The ground-state spin of Cr₅Fe₄ as a 9-site fragment of the face-centred cubic lattice

Sites 1, 3, 5, 7 are Fe³⁺ (s = 5/2); sites 2, 4, 6, 8, 9 are Cr³⁺ (s = 3/2). H = Σ J Sᵢ·Sⱼ over 14 bonds (model values, cm⁻¹):
J = 60 on 1–3, 5–7
J = 20 on 2–6, 8–9
J = 12 on 4–5, 4–7
J = 10 on 1–4, 1–5, 2–5, 3–4, 3–7, 5–6, 7–8, 7–9
Without diagonalizing, which total spin from 1/2 to 35/2 has the least energy E(S)? M is the total Sᶻ.

Bounds, including those in the coupled state's steps, are rounded outwards (lower ones down, upper ones up). Differences and the percentage come from the printed bounds.

Lieb–Mattis fails on the loop 1–3–4–1, with its 3 antiferromagnetic bonds. A best collinear state turns 2, 3, 5, 8 down and frustrates 1–4, 2–5, 4–7, 7–9, for an energy −1280 + 2×157.5 = −965 and |M| = 3/2.

S(A) sums the spins on the sites A, and a ⊗ b → c gives the sizes of two spins and of their sum. In a coupled state Sᵢ acts as gᵢS(A) (projection theorem), with g = 1 at first. Joining A to B adds the energy K times the product S(A)·S(B), where K = Σ J gᵢgⱼ over the bonds between them:
  S₂ with S₆, 3/2 ⊗ 3/2 → 1: product (2 − 3.75 − 3.75)/2 = −2.75, K = 20, energy −55; g scales by 1/2 and 1/2.
  S₈ with S₉, 3/2 ⊗ 3/2 → 0: product (0 − 3.75 − 3.75)/2 = −3.75, K = 20, energy −75.
  S(2,6) with S₇, 1 ⊗ 5/2 → 7/2: product (15.75 − 2 − 8.75)/2 = 2.5, K = 0, energy 0; g scales by (2 + 2.5)/15.75 = 2/7 and 5/7.
  S(2,6,7) with S₅, 7/2 ⊗ 5/2 → 1: product (2 − 15.75 − 8.75)/2 = −11.25, K = 2×10×(1/7) + 60×(5/7) = 320/7, energy −3600/7; g scales by (15.75 − 11.25)/2 = 9/4 and −5/4.
  S₁ with S(2,5,6,7), 5/2 ⊗ 1 → 7/2: product (15.75 − 8.75 − 2)/2 = 2.5, K = 10×(−5/4) = −12.5, energy −31.25; g scales by (8.75 + 2.5)/15.75 = 5/7 and 2/7.
  S(1,2,5,6,7) with S₃, 7/2 ⊗ 5/2 → 1: product (2 − 15.75 − 8.75)/2 = −11.25, K = 60×(5/7) + 10×(45/98) = 2325/49, energy < −533.8; g scales by (15.75 − 11.25)/2 = 9/4 and −5/4.
  S(1,2,3,5,6,7) with S₄, 1 ⊗ 3/2 → 1/2: product (0.75 − 2 − 3.75)/2 = −2.5, K = 10×(45/28) + 10×(−5/4) + 12×(−45/56) + 12×(405/392) = 310/49, energy −775/49.
So min E ≤ −55 − 75 − 3600/7 − 31.25 − 533.8 − 775/49 < −1225.1, with S = 1/2 carried by S(1…7). A matrix-product state certifies E(3/2) ≤ −1264.9. Any sector with a lower bound above that is out.

Split H − 55M into solvable pieces, whose minima add up to a lower bound. M′ is a piece's own M:
  40 S₁·S₃ − 30M′ is least at 5/2 ⊗ 5/2 → 0: 40×(−8.75) − 30×0 = −350
  10 S₂·S₆ − 30M′ is least at 3/2 ⊗ 3/2 → 2: 10×(−0.75) − 30×2 = −67.5; likewise S₈·S₉
  38 S₅·S₇ is least at 5/2 ⊗ 5/2 → 0: 38×(−8.75) = −332.5
  5 S(1,3,4)² − 25M′ is least at spin 3/2: 5×3.75 − 25×(3/2) = −18.75
  5 S(2,5,6)² − 25M′ is least at spin 3/2: 5×3.75 − 25×(3/2) = −18.75; likewise S(7,8,9)²
  6 S(4,5,7)² − 30M′ is least at spin 3/2: 6×3.75 − 30×(3/2) = −22.5
  10 S(1,7)·S(3,5) is least at 5 ⊗ 5 → 0: 10×(−30) = −300
Bonds in several pieces get their full J: 40 + 2×10 = 60 on 1–3; 2×10 = 20 on 2–6; 38 + 12 + 10 = 60 on 5–7 (and bonds equivalent by symmetry). The pieces' fields total 30 + 25 = 55 on every site. Subtract the squares' s(s+1) terms, 396.25. The sum is −350 − 2×67.5 − 332.5 − 18.75 − 2×18.75 − 22.5 − 300 − 396.25 = −1592.5, so at M = S, E(S) ≥ −1592.5 + 55S. That reaches −1264.9 at S ≈ 5.96, and excludes S ≥ 13/2.

A moment bound minimizes ⟨H⟩ requiring only ⟨O†O⟩ ≥ 0 for spin polynomials O of a given degree (at degree 3, scalars and vectors on connected sites), and that S² acts as S(S+1) in the moments used. Optimality adds two facts about a sector's lowest state: ⟨[H, Sᵢ·Sⱼ×Sₖ]⟩ = 0, and ⟨[O, [H, O]]⟩ ≥ 0 for O = Σ c Sᵢ·Sⱼ. Certified bounds on E(S) (costs are for S = 3/2), with a dash where one wasn't run:
S | multiplets | degree 1 (13 moments, <0.1 s) ≥ | degree 2 (181, 0.1 s) ≥ | + optimality (181, 0.3 s) ≥ | + degree 3 (752, 1 s) ≥ | trial ≤
1/2 | 6080 | −1423.7 | −1270.0 | −1269.5 | −1263.6 | −1259.8
3/2 | 11,310 | −1424.5 | −1273.3 | −1272.4 | −1267.7 | −1264.9
5/2 | 15,024 | −1416.3 | −1261.6 | −1260.9 | −1256.1 | −1255.0
7/2 | 16,876 | −1399.5 | −1240.6 | – | – | –
9/2 | 16,880 | −1374.1 | −1210.6 | – | – | –
11/2 | 15,365 | −1340.3 | −1171.3 | – | – | –
The spins not listed are already excluded.

Degree 1 removes none; degree 2 removes S = 5/2 to 11/2; optimality removes none; degree 3 removes S = 1/2. E(3/2) is enclosed to 2.8 cm⁻¹ (0.22% of 1264.9). So the ground state has S = 3/2, as the collinear state suggests. The lowest level of another spin lies between −1263.6 + 1264.9 = 1.3 and −1259.8 + 1267.7 = 7.9 cm⁻¹ higher.

Uncertified mean ⟨Sᶻᵢ⟩ at M = S = 3/2 in the last relaxation (trial state in brackets): −0.02 (0.004) on {1,3}, 0.04 (0.00) on {2,6,8,9}, 1.47 (1.50) on {4}, −0.04 (−0.004) on {5,7}. Over all sites they add up to M, apart from rounding.